Is there a gap in a four-state chain with the moves 02 ↔ 10 and 11 ↔ 30?

Each site of an infinite chain has the states |0⟩, |1⟩, |2⟩, |3⟩, and H = Σhᵢ, where hᵢ acts on 2 consecutive sites as P₁ + P₂ + P₃, with orthogonal projectors on
P₁: 3|02⟩ − |10⟩
P₂: 3|11⟩ − |30⟩
P₃: |31⟩
Bound Δ, the infimum of the positive spectrum over all finite defects and domain walls between zero-energy states.

All bounds are rounded outwards (lower ones down, upper ones up). The percentage width comes from the printed bounds.

The moves conserve the count N(1) + N(2) + 2N(3). Up to period 3, the repeating patterns on which no term acts are 0, 2, 3, 12, 23, 012, 032, 122, 132, 223 and 233.

Upper bounds. H maps a finite defect in such patterns only to other shapes and positions of it, and any positive level among these is at least Δ. A search of thousands of defects for low levels gave these examples:
- …333 0 333… and …333 11 333… form a closed class, which stays in place. On it 10H = [[1,−3], [−3,19]]. Here the lowest level is (10 − 3√10)/10 ≤ 0.05132.
- …000 131 000…, …000 1302 000…, …000 1112 000… and …000 3012 000… form a closed class, which stays in place. On it 10H = [[11,−3,0,0], [−3,10,−3,0], [0,−3,18,−3], [0,0,−3,1]]. Here the lowest level is at most 0.04549, a root of 1000x⁴ − 4000x³ + 5000x² − 2000x + 81.
- …000 11113 000… belongs to a closed class of 33 shapes, which stays in place. Here there is 1 zero mode, and the next level is at most 0.04468.

On 3 sites, h₁+h₂ splits the strings on which it acts into connected classes:
002 010 (and 7 more with this spectrum): [[9,−3], [−3,1]]/10, eigenvalues 0, 1
022 102 110 300: [[9,−3,0,0], [−3,10,−3,0], [0,−3,10,−3], [0,0,−3,1]]/10, characteristic polynomial x(x − 1)(50x² − 100x + 41), eigenvalues 0, (10 − 3√2)/10, 1, (10 + 3√2)/10
031 (and 5 more with this spectrum): 1
111 130 301: [[18,−3,−3], [−3,1,0], [−3,0,1]]/10, eigenvalues 0, 1/10, 19/10
112 302 310: [[9,−3,0], [−3,10,−3], [0,−3,11]]/10, characteristic polynomial (x − 1)(100x² − 200x + 81), eigenvalues (10 − √19)/10, 1, (10 + √19)/10
311 330: [[19,−3], [−3,1]]/10, characteristic polynomial 10x² − 20x + 1, eigenvalues (10 − 3√10)/10, (10 + 3√10)/10

Lower bounds. Let εₘ be the least nonzero level of m consecutive terms with open ends. Terms more than 1 apart commute, so their products are ≥ 0, and ‖h‖ ≤ 1. Squaring the block and adding its translates, as Knabe did, then gives Δ ≥ (mεₘ − 1)/(m − 1), which no length below makes positive. More flexibly, a semidefinite program makes Σᵢⱼhᵢhⱼ/(m − |i − j|) − γΣhᵢ/m + Y⊗1 − 1⊗Y ≥ 0 on the block, where Y acts on the excited states of m − 1 terms, within each class of strings that they connect. Over all translates Y cancels and only distant products are missing, so H² ≥ γH and Δ ≥ γ.
m | largest matrix | εₘ ≥ | in the class of | unknowns in Y | γ | seconds
2 | 4 | 0.0513 | 311 | 3 | fails (≈ −0.80) | 0.02
3 | 7 | 0.0454 | 1112 | 32 | fails (≈ −0.10) | 0.07
4 | 12 | 0.0454 | 01112 | 223 | 0.0153 | 1
5 | 20 | 0.0454 | 001112 | 1349 | 0.0169 | 7

What mattered at m = 5. Each version of that inequality is limited by a worst block state (uncertified), whose products at distance 0, 1, … add up to about the best γ, in units of its energy. With Y = 0 it has 19, 34, 29, 16, 2% of its energy on successive terms (averaged over degenerate states), whereas Y forces equal shares.
version | % of its energy in the leading parts of h | products by distance | γ
Y = 0 | P₂: 93, P₁: 6, P₃: 1 | 1.000, −1.193, ≈0, ≈0, ≈0 | none
no products beyond distance 1 | P₂: 72, P₃: 28, the rest: <1 | 1.000, −1.315 | none
full | P₂: 100 | 1.0000, −1.1307, 0.1476, ≈0, ≈0 | 0.0169

So 0.0169 ≤ Δ ≤ 0.04468, a width of 62% of the upper bound.